Ising model on the square-hexagon-dodecagon lattice, with J₁, J₁′, J₂, W and h

The infinite square-hexagon-dodecagon lattice has sites (1,−4), (3,−4), (4,−3), (4,−1), (−4,1), (3,1), (4,2), (−4,3), (1,3), (−3,4), (−1,4), (2,4), repeated with periods (5,5) and (−5,10), with metric R² = x² + xy + y². Each site has a spin σ = ±1, and H = Σ J σᵢσⱼ + Σ W σᵢσⱼσₖ − Σ h σᵢ, counting each pair once, with couplings labelled by symmetry class. W acts on every image of the triangle (4,−1), (3,1), (4,2) (1 per site).

class | R² | example | pairs per site
1 | 3 | (3,1) to (4,2) | 1/2
1′ | 3 | (4,−1) to (3,1) | 1/2
2 | 4 | (3,1) to (1,3) | 1/2

Bound the ground-state energy per site, E₀, for (J₁, J₁′, J₂, W, h) = (5, −5, −4, 1, 2), (3, 1, −1, 1, 2) and (3, 3, −2, 1, 1).

With spatial averages M = ⟨σ⟩, C = ⟨σᵢσⱼ⟩ and T = ⟨σᵢσⱼσₖ⟩, the energy per site is E = (1/2)J₁C₁ + (1/2)J₁′C₁′ + (1/2)J₂C₂ + WT − hM. An inequality that holds in every state of a small cluster can be averaged over all the cluster's symmetry images. That makes it a linear constraint on these moments in any configuration, periodic or not. Below, a, b, c, … are the values on a cluster's sites, in order, and brackets give the classes of their pairs. Each step adds a constraint that the last optimum violates, and minimizes E again. The steps were picked from a wider search, with the final certificate known.

For (5, −5, −4, 1, 2), E = −2M + (5/2)C₁ − (5/2)C₁′ − 2C₂ + T. Term by term, E ≥ −10 at the moments (M, C₁, C₁′, C₂, T) = (1, −1, 1, 1, −1).
On the pair a (3,1), b (4,2) [in class 1], L₁ = ⟨(1−a)(1−b)⟩ = 1 − 2M + C₁ ≥ 0. It was −2 at the last optimum; now linear programming gives E ≥ −8 at (0, −1, 1, 1, −1).
On the triangle a (4,−1), b (3,1), c (4,2) [ab in class 1′; abc in T], ⟨(1−a)(1+b)(1−c) + (1+a)(1−b)(1−c)⟩ = 2 − 2M − 2C₁′ + 2T, so L₂ = 1 − M − C₁′ + T ≥ 0. It was −1; now E ≥ −7 at (0, −1, 1, 1, 0).
On a (4,−1), b (7,−1), c (3,1), d (6,1), e (4,2), add these lines, whose means follow the arrows:
  −3(b + c) → −6M
  3(bd + ce) → 6C₁
  −2ac − 4de → −6C₁′
  2ab − (be + cd) → 0, in a further class 4, with R² = 9
  3(bde + cde) → 6T
Over 2⁵ states the least sum is −8, so L₃ = 4 − 3M + 3C₁ − 3C₁′ + 3T ≥ 0. It was −2; now E ≥ −19/3 at (0, −1, 1, 1, 2/3).
On the sites of L₂, ⟨(1−a)(1+b)(1+c) + (1+a)(1−b)(1+c)⟩ = 2 + 2M − 2C₁′ − 2T, so L₄ = 1 + M − C₁′ − T ≥ 0. It was −2/3; now E ≥ −35/6 at (0, −1, 2/3, 1, 1/3).
On (4,−1), (3,1), (4,2) [bc in class 1; abc in T], ⟨(1−a)(1−b)(1−c) + (1−a)(1+b)(1+c)⟩ = 2 − 2M + 2C₁ − 2T, so L₅ = 1 − M + C₁ − T ≥ 0. It was −1/3; now E ≥ −17/3 at (1/3, −1/3, 1, 1, 1/3).
The certificate is E + 17/3 = (2/3)L₃ + (1/2)L₄ + (1/2)L₅ + 2(1 − C₂), in which no term is negative. From above, a search of periodic cells suggests σ = −1 only at (1,−4), (3,−4), (−1,−3), (4,−3), (−3,−1), (4,−1), (−4,1), (3,1), (−4,3), (1,3), (−3,4), (−1,4), with periods (15,0), (0,15) (36-site cell). Per cell 12 of 18, 0 of 18 and 0 of 18 pairs are antiparallel, which matches the optimum, so E₀ = −17/3.
Relative to the ordering energy (a uniformly random configuration’s energy minus this one’s), 17/3, the gap went 76%, 41%, 24%, 12%, 2.9%, 0, and dropping one constraint reopens it to 24% (L₃), 5.9% (L₄) or 2.9% (L₅). For general couplings the multipliers are (3h − 2J₁ − J₁′ − W)/2 on L₁, (J₁ + W − h)/6 on L₃, (h − J₁ − J₁′ − W)/2 on L₄, (2J₁ + J₁′ − 2h)/2 on L₅ and −J₂/2 on (1 − C₂). Varying J₂ alone, the proof holds for J₂ ≤ 0. Above 0 the structure is beaten by σ = −1 only where 2x + y ≡ 7, 8 mod 15 (12-site cell), with moments (1/3, −1/3, 1, −1/3, 1/3).

For (3, 1, −1, 1, 2), E = −2M + (3/2)C₁ + (1/2)C₁′ − (1/2)C₂ + T. With L₁ to L₅, E ≥ −7/2 at (0, −1, −1, 1, −1).
On the sites of L₅, ⟨(1+a)(1−b)(1−c) + (1+a)(1+b)(1+c)⟩ = 2 + 2M + 2C₁ + 2T, so L₆ = 1 + M + C₁ + T ≥ 0. It was −1; now E ≥ −19/6 at (1/3, −1/3, −1, 1, −1).
On (4,−1), (3,1) [in class 1′], L₇ = ⟨(1−a)(1−b)⟩ = 1 − 2M + C₁′ ≥ 0. It was −2/3; now E ≥ −17/6 at (1/3, −1/3, −1/3, 1, −1).
The certificate is E + 17/6 = (5/6)L₁ + (2/3)L₆ + (1/2)L₇ + (1/2)(1 − C₂) + (1/3)(1 + T). Take σ = −1 only at (−1,−6), (7,−6), (1,−4), (3,−4), (−6,−1), (7,−1), (−4,1), (3,1), (−4,3), (1,3), (−6,7), (−1,7), with periods (15,0), (0,15) (36-site cell). Per cell 12 of 18, 12 of 18 and 0 of 18 pairs are antiparallel, which matches the optimum, so E₀ = −17/6.
Relative to the ordering energy, 17/6, the gap went 24%, 12%, 0, and dropping one constraint reopens it to 12% (L₁), 24% (L₆) or 12% (L₇). The simpler choice of σ = −1 only where x ≡ 1, 3 mod 5 (12-site cell) has moments (0, −1, −1, 1, 0), so the certificate's nonzero term is 1 + T = 1, and it lies (1/3)·1 = 1/3 above the lower bound.

For (3, 3, −2, 1, 1), E = −M + (3/2)C₁ + (3/2)C₁′ − C₂ + T. With L₁ to L₇, E ≥ −4 at (0, −1, −1, 1, 0).
The certificate is E + 4 = (1/2)L₁ + L₆ + (1/2)L₇ + (1 + C₁′) + (1 − C₂). Take σ = −1 only where x ≡ 1, 3 mod 5 (12-site cell). Per cell 6 of 6, 6 of 6 and 0 of 6 pairs are antiparallel, which matches the optimum, so E₀ = −4.
Relative to the ordering energy, 4, dropping one constraint reopens the gap to 25% (L₆) or 8.3% (L₇). Dropping just L₁ costs nothing. As T = −L₁ + L₆ + (3/2)L₇ − (3/2)(1 + C₁′), any configuration within ε of E₀ has −2ε ≤ T ≤ 3ε.

The searches whose results were kept took 0.05 s, with candidate clusters and inequalities already listed.